First hole band in a continuum model of alternately twisted trilayer WSe₂ at 2.5°, with a 5 meV bias

Take a moiré period of 7.6 nm and a mass of 0.43 mₑ, rounded so that a wave p = (h, j), in reciprocal vectors 60° apart, costs 81|p|² = 81(h² + hj + j²) meV. Summing over g = (1, 0), (−1, 1), (0, −1), and with illustrative couplings, one valley's holes see −16 Σ cos(g·r + 145°) + 2.5 in layer 1, −32 Σ cos(g·r − 145°) in layer 2 and −16 Σ cos(g·r + 145°) − 2.5 in layer 3. Tunnelling out of layer 2 multiplies by −6 Σ exp(iq·r), over q = (−1/3, −1/3), (2/3, −1/3), (−1/3, 2/3). Bloch vector k has p = k + G + K in layers 1 and 3 and k + G − K in layer 2, with K = (1/3, 1/3). G is any reciprocal vector. With bands E₁(k) ≤ E₂(k) ≤ …, bound the first one's width W and the gap Δ = min E₂ − max E₁, and test whether the band is topological.

Bounds not marked as approximate are rounded outwards (lower ones down, upper ones up), scaled squared distances up and margins down. Percentages and bounds on W and Δ come from the printed numbers.

The potential is at least −87.1 and the tunnelling at most 25.5 in norm, so H ≥ 81|p|² − 112.6. Using that on the waves beyond a cutoff, in the Schur complement, gives a lower matrix to set against Ritz's. At Γ and ±K, combine each wave with its turns by 120°, which takes (1, 0) to (−1, 1), and by 240°, weighted by 1, ωᵐ and ω²ᵐ, with ω = exp(2πi/3). H conserves this rotation index m, and the waves with |p|² ≤ 1/3 give these small matrices:

k | m | layer: diagonal entry | size of coupling | lowest level ≤ | with more waves
Γ | 0 | 1: 27 + 2.5 − 16 cos 145° ≈ 42.61; 2: 27 − 32 cos 145° ≈ 53.21; 3: 27 − 2.5 − 16 cos 145° ≈ 37.61 | 12, 12 | 28.12 | [24.95, 24.96]
Γ | 1 | 1: 27 + 2.5 − 16 cos 265° ≈ 30.89; 2: 27 − 32 cos 265° ≈ 29.79; 3: 27 − 2.5 − 16 cos 265° ≈ 25.89 | 6, 6 | 20.16 | [16.74, 16.75]
Γ | 2 | 1: 27 + 2.5 − 16 cos 25° ≈ 15.00; 2: 27 − 32 cos 25° ≈ −2.00; 3: 27 − 2.5 − 16 cos 25° ≈ 10.00 | 6, 6 | −5.97 | [−14.46, −14.45]
K | 0 | 1: 27 + 2.5 − 16 cos 145° ≈ 42.61; 2: 0; 3: 27 − 2.5 − 16 cos 145° ≈ 37.61 | 6√3, 6√3 | −4.82 | [−21.37, −21.36]
K | 1 | 1: 27 + 2.5 − 16 cos 25° ≈ 15.00; 3: 27 − 2.5 − 16 cos 25° ≈ 10.00 | 0 | 10.00 | [6.20, 6.21]
K | 2 | 1: 27 + 2.5 − 16 cos 265° ≈ 30.894; 3: 27 − 2.5 − 16 cos 265° ≈ 25.894 | 0 | 25.90 | [23.16, 23.17]
−K | 0 | 1: 2.5; 2: 27 − 32 cos 145° ≈ 53.213; 3: −2.5 | 6√3, 6√3 | −4.96 | [−9.37, −9.36]
−K | 1 | 2: 27 − 32 cos 25° ≈ −2.00 | – | −2.00 | [−13.78, −13.77]
−K | 2 | 2: 27 − 32 cos 265° ≈ 29.79 | – | 29.79 | [23.62, 23.63]

In the whole zone |k| ≤ 1/√3, and one lower matrix serves for all levels below 9 if the omitted waves lie higher:

waves | omitted waves at least | upper − lower for E₁ and E₂ at the corners
36 | 81(√(13/3) − 1/√3)² − 112.6 ≈ 71 | up to about 4.0
63 | 81(√(19/3) − 1/√3)² − 112.6 ≈ 192 | up to about 0.13
108 | 81(√(31/3) − 1/√3)² − 112.6 ≈ 451 | up to about 0.0011

The rotations and a mirror with complex conjugation leave 1/6 of the zone, a triangle with corners Γ = (0, 0), K′ = (2/3, −1/3) and K = (1/3, 1/3) (K′ is equivalent to −K). Cut it into cells, and let μ ≤ E₁ be the lower matrix's least eigenvalue. For any point c, μ − 81|k − c|² is concave in k, so its least value at the corners bounds the whole cell. With rounded entries, four triangles give E₁ ≥ −23.86:

corners | μ there | c | 81 × squared distance to c | least difference
Γ, (1/3, −1/6), (1/6, 1/6) | −14.46, −15.21, −18.00 | (0.19, 0.07) | 4.40, 3.46, 0.62 | −18.86
(1/6, 1/6), (1/3, −1/6), K | −18.00, −15.21, −21.37 | (0.33, 0.16) | 2.08, 8.56, 2.49 | −23.86
(1/3, −1/6), (1/2, 0), K | −15.21, −17.95, −21.37 | (0.33, 0.16) | 8.56, 2.22, 2.49 | −23.86
(1/3, −1/6), K′, (1/2, 0) | −15.21, −13.78, −17.95 | (0.46, −0.06) | 3.32, 4.94, 0.62 | −18.72

From above, freeze each cell's lowest state at its centre. Its energy is convex in k, so the corners prove E₁ ≤ −8.91:

corners | frozen state's energy there
Γ, (1/3, −1/6), (1/6, 1/6) | −11.48, −12.99, −14.91
(1/6, 1/6), (1/3, −1/6), K | −17.55, −8.96, −18.16
(1/3, −1/6), (1/2, 0), K | −8.91, −17.51, −18.21
(1/3, −1/6), K′, (1/2, 0) | −12.88, −10.76, −14.94

E₂ is bounded from below like E₁, after adding to the lower matrix a large multiple of the projector on the centre's lowest state, which has rank one. Conversely, E₁ ≤ −21.361 at K, E₁ ≥ −13.771 at K′ and E₂ ≤ −9.367 at K′, so Δ ≤ 4.404 and W ≥ 7.590. The slack is the distance to that, as a share of it. Now bisect the worst cell repeatedly, each half keeping its parent's bound if that is better. Here the corner values and distances aren't rounded.

triangles, at most | min E₁ ≥ | max E₁ ≤ | min E₂ ≥ | W ≤ | slack | time
4 | −23.82 | −8.91 | −9.58 | 14.91 | 96% | 0.3 s
16 | −21.38 | −13.01 | −9.37 | 8.37 | 10% | 1.2 s
64 | −21.377 | −13.770 | −9.368 | 7.607 | 0.22% | 1.9 s

So 7.590 ≤ W ≤ 7.607 and 4.402 ≤ Δ ≤ 4.404 meV. The band is isolated, with Δ/W ≥ 0.57, and has m = 2, 0 and 1 at Γ, K and −K. Up to sign, their sum is the Chern number modulo 3, so that is a multiple of 3, perhaps zero.

As the bias (half of which is added to layer 1, and half taken from the last layer) varies from its 5 meV, these are the lowest state's m and the least margin by which it lies below the next:

bias | Γ | K | −K
0 | 2, by 23 | 0, by 29 | 1, by 5.7
5 | 2, by 21 | 0, by 27 | 1, by 4.4
15 | 2, by 16 | 0, by 22 | 0, by 0.16
40 | 2, by 7.4 | 0, by 10 | 0, by 12
80 | 2, by 17 | 1, by 8.2 | 0, by 31

So bands 1 and 2 touch at −K between 5 and 15, and at K between 40 and 80.